Is the CCSD density matrix that of any state? The nitrosomethyl cation (H₂CNO⁺) with C–H at 1.9 Å, (8e, 8o)

The model geometry is planar C2v, with these bond lengths in Å: C–N 1.24; N–O 1.13; each C–H 1.10. Angles: C–N–O 180°, H1–C–N 118°. From there C–H1 and C–H2 are set to 1.9 Å, the pieces moving rigidly. H is the Coulomb Hamiltonian of 8 electrons in the 8 natural orbitals of a ¹A₁ CASSCF/cc-pVDZ solution, with 7 inner orbitals (6 a₁, 1 b₁) kept full. This finite model is defined by its integrals in double precision, and its lower bounds say nothing about the continuum.

Orbitals (C2v labels; main atomic weights):
1 (b₂): in-plane π(N–O); N 2p 51%, O 2p 30%
2 (b₁): mixed π; C 2p 45%, N 2p 42%
3 (a₁): σ(C–H); C 2s 45%, H 1s 29%
4 (b₂): σ(C–H); H 1s 38%, C 2p 35%
5 (b₂): mixed; H 1s 45%, O 2p 28%
6 (a₁): σ*(C–H); H 1s 69%, C 2s 19%
7 (b₁): π*(C–N); C 2p 54%, N 2p 36%
8 (b₂): σ*(C–H); C 2p 41%, N 2p 31%

The determinant Φ with occupations |22220000⟩ lies at −167.6423 hartree. E is H's lowest singlet eigenvalue, in millihartree (mEh) from there, and −E will be called the correlation energy. Which positivity conditions do the CCSD moments break, and does that take the CCSD energy below E?

Energy bounds are rounded outwards (lower ones down, upper ones up), and the Hartree–Fock, MP2, CCSD and CCSD(T) energies towards E. The bounds' gaps, and the percentages that follow, come from the printed numbers.

⟨H⟩ is linear in the one- and two-electron density matrices (the moments), so its minimum under conditions that every state obeys is a lower bound, here certified in interval arithmetic. The minimizing moments are called the optimum. With annihilators a, occupations n = a†a and their total N, ⟨B†B⟩ ≥ 0 for any linear combination B of monomials aa (D), a†a† (Q) or a†a (G). For aaa (T1) or a†aa (T2), the three-electron terms cancel in ⟨B†B + BB†⟩ ≥ 0. The moments are spin-invariant, and obey the sum rules ⟨X(N − 8)⟩ = ⟨XS_z⟩ = 0 for X = 1 or a†a.

Full CI (492 ¹A₁ functions) gives a state Ψ with the leading weights |22220000⟩ 0.775, |22202000⟩ 0.041, |22111100⟩ 0.034, |20220020⟩ 0.024, |12211001⟩ 0.018, |22020200⟩ 0.018. Ψ proves E ≤ −191.35 and is numerically exact, so a lower bound's gap to that is its own slack. MP2, CCSD (iterated from the CISD amplitudes) and CCSD(T) are floating-point values for the same H, on the restricted Hartree–Fock solution that Φ relaxes to. Its HOMO–LUMO gap is 0.44 hartree. In mEh from Φ, it lies at −4.97, MP2 at −124.02, CCSD at −185.76 and CCSD(T) at −190.25.

The CCSD moments are symmetrized matrix elements between its left (Λ) and right states. They obey the sum rules and give its energy, but since the two states differ, squares need not be positive. Like the optima, they are uncertified. In this selection, n with no arrow counts both spins, and S is an orbital's spin.
rounded mean of | Ψ | CCSD | DQG+T1+T2 | DQG
n₁ | 1.927 | 1.930 | 1.925 | 1.914
n₂ | 1.912 | 1.915 | 1.906 | 1.878
n₃ | 1.880 | 1.887 | 1.876 | 1.863
n₄ | 1.792 | 1.809 | 1.783 | 1.769
n₅ | 0.187 | 0.174 | 0.195 | 0.216
n₆ | 0.142 | 0.130 | 0.147 | 0.167
n₇ | 0.090 | 0.086 | 0.096 | 0.117
n₈ | 0.070 | 0.068 | 0.071 | 0.078
a†₅↑a†₅↓a₄↓a₄↑ | −0.198 | −0.194 | −0.203 | −0.228
a†₇↑a†₇↓a₂↓a₂↑ | −0.168 | −0.171 | −0.169 | −0.175
a†₆↑a†₆↓a₃↓a₃↑ | −0.143 | −0.143 | −0.145 | −0.150
S₃·S₄ | −0.033 | −0.034 | −0.033 | −0.035
S₅·S₆ | −0.029 | −0.028 | −0.029 | −0.031

An eigenvalue is the least value of a condition's mean square over B with coefficients of norm 1. For the CCSD moments:
condition | eigenvalue | its operator B
D | −0.00091 | 0.60 a₅↓a₅↑ − 0.46 a₆↓a₆↑ + 0.44 a₈↓a₅↑ − 0.44 a₈↑a₅↓ + 0.13 a₈↓a₈↑ + …
Q | −0.0012 | 0.90 a†₃↑a†₃↓ − 0.27 a†₂↑a†₂↓ − 0.25 a†₄↑a†₄↓ + 0.16 a†₁↑a†₁↓ + 0.12 a†₆↑a†₆↓ + …
G | −0.0011 | 0.63 a†₃↑a₅↑ + 0.63 a†₃↓a₅↓ + 0.23 a†₃↑a₈↑ + 0.23 a†₃↓a₈↓ − 0.15 a†₄↑a₆↑ + …
T1 | −0.00002 | 0.67 a₅↓a₅↑a₁↑ + 0.37 a₈↑a₅↑a₁↓ − 0.29 a₅↓a₅↑a₄↑ − 0.28 a₈↓a₅↑a₁↑ − 0.27 a₈↑a₅↑a₄↓ + …
T2 | −0.0037 | 0.38 n₅↑a₄↑ + 0.38 n₅↓a₄↑ + 0.26 n₈↑a₄↑ − 0.25 a†₄↓a₅↓a₅↑ + 0.24 n₆↑a₄↑ + …

CCSD violates D, for example on orbitals 2 [mixed π], 4 [σ(C–H)], 5 [mixed] and 7 [π*(C–N)]. Take B₁ = a₄↓a₂↑ and B₂ = a₇↓a₅↑.
rounded mean of | Ψ | CCSD
B₁†B₁ = n₂↑n₄↓ | 0.85911 | 0.86465
B₂†B₂ = n₅↑n₇↓ | 0.00494 | 0.00098
B₁†B₂ = a†₂↑a†₄↓a₇↓a₅↑ | −0.02578 | −0.03165
In the last column the cross term's size exceeds the Cauchy–Schwarz limit √(0.86465×0.00098) = 0.02911. For B = B₁ + 22B₂, ⟨B†B⟩ = 0.86465 + 484×0.00098 − 44×0.03165 = −0.05363, against 2.11575 in Ψ.

CCSD violates Q, for example on orbitals 2 [mixed π] and 7 [π*(C–N)]. Take B₁ = a†₇↑a†₇↓ and B₂ = a†₂↑a†₂↓.
rounded mean of | Ψ | CCSD
B₁†B₁ = (1−n₇↑)(1−n₇↓) = 1 − n₇↑ − n₇↓ + n₇↑n₇↓ | 0.94176 | 0.94496
B₂†B₂ = (1−n₂↑)(1−n₂↓) = 1 − n₂↑ − n₂↓ + n₂↑n₂↓ | 0.03055 | 0.03065
B₁†B₂ = a₇↓a₇↑a†₂↑a†₂↓ = a†₂↑a†₂↓a₇↓a₇↑ | −0.16757 | −0.17082
In the last column the cross term's size exceeds the Cauchy–Schwarz limit √(0.94496×0.03065) = 0.17019. For B = 2B₁ + 11B₂, ⟨B†B⟩ = 4×0.94496 + 121×0.03065 − 44×0.17082 = −0.02759, against 0.09051 in Ψ.

CCSD violates G, for example on orbitals 2 [mixed π], 3 [σ(C–H)], 6 [σ*(C–H)] and 7 [π*(C–N)]. Take B₁ = a†₇↓a₃↓ and B₂ = a†₂↑a₆↑.
rounded mean of | Ψ | CCSD
B₁†B₁ = n₃↓(1−n₇↓) = n₃↓ − n₃↓n₇↓ | 0.90182 | 0.90383
B₂†B₂ = (1−n₂↑)n₆↑ = n₆↑ − n₂↑n₆↑ | 0.00596 | 0.00276
B₁†B₂ = a†₃↓a₇↓a†₂↑a₆↑ = a†₂↑a†₃↓a₇↓a₆↑ | 0.04984 | 0.05078
In the last column the cross term's size exceeds the Cauchy–Schwarz limit √(0.90383×0.00276) = 0.04995. For B = B₁ − 16B₂, ⟨B†B⟩ = 0.90383 + 256×0.00276 − 32×0.05078 = −0.01457, against 0.83270 in Ψ.

The lower bounds L are:
conditions | L | gap over −E | seconds
DQ | −1319.71 | 590% | 0.1
DQG | −226.86 | 19% | 0.2
DQG+T1 | −204.93 | 7.1% | 0.4
DQG+T1+T2 | −194.14 | 1.5% | 2.2
Each comes with an identity ⟨H⟩ − L = a sum of squares, which holds for any moments that obey the sum rules. Split by condition, the certificates found give, in mEh:
certificate | moments | D | Q | G | T1 | T2 | rounding | ⟨H⟩ − L
DQ | Ψ | 766.39 | 361.95 | – | – | – | 0.02 | 1128.36
DQ | CCSD | 768.20 | 365.74 | – | – | – | 0.01 | 1133.95
DQG | Ψ | 6.70 | 3.63 | 25.17 | – | – | 0.01 | 35.51
DQG | CCSD | 7.37 | 3.59 | 30.14 | – | – | 0.00 | 41.10
DQG+T1 | Ψ | 0.79 | 0.44 | 5.34 | 6.99 | – | 0.02 | 13.58
DQG+T1 | CCSD | 0.81 | 0.77 | 9.09 | 8.50 | – | 0.00 | 19.17
DQG+T1+T2 | Ψ | 0.12 | 0.08 | 0.79 | 0.15 | 1.63 | 0.02 | 2.79
DQG+T1+T2 | CCSD | 0.43 | 0.19 | 2.30 | 0.34 | 5.12 | 0.00 | 8.38

CCSD is at least 5.59 mEh above E (about 2.9% of −E), although no state has its moments. CCSD(T) is at least 1.10 mEh above E (about 0.57% of −E). MP2 is at least 67.33 mEh above E (about 35% of −E).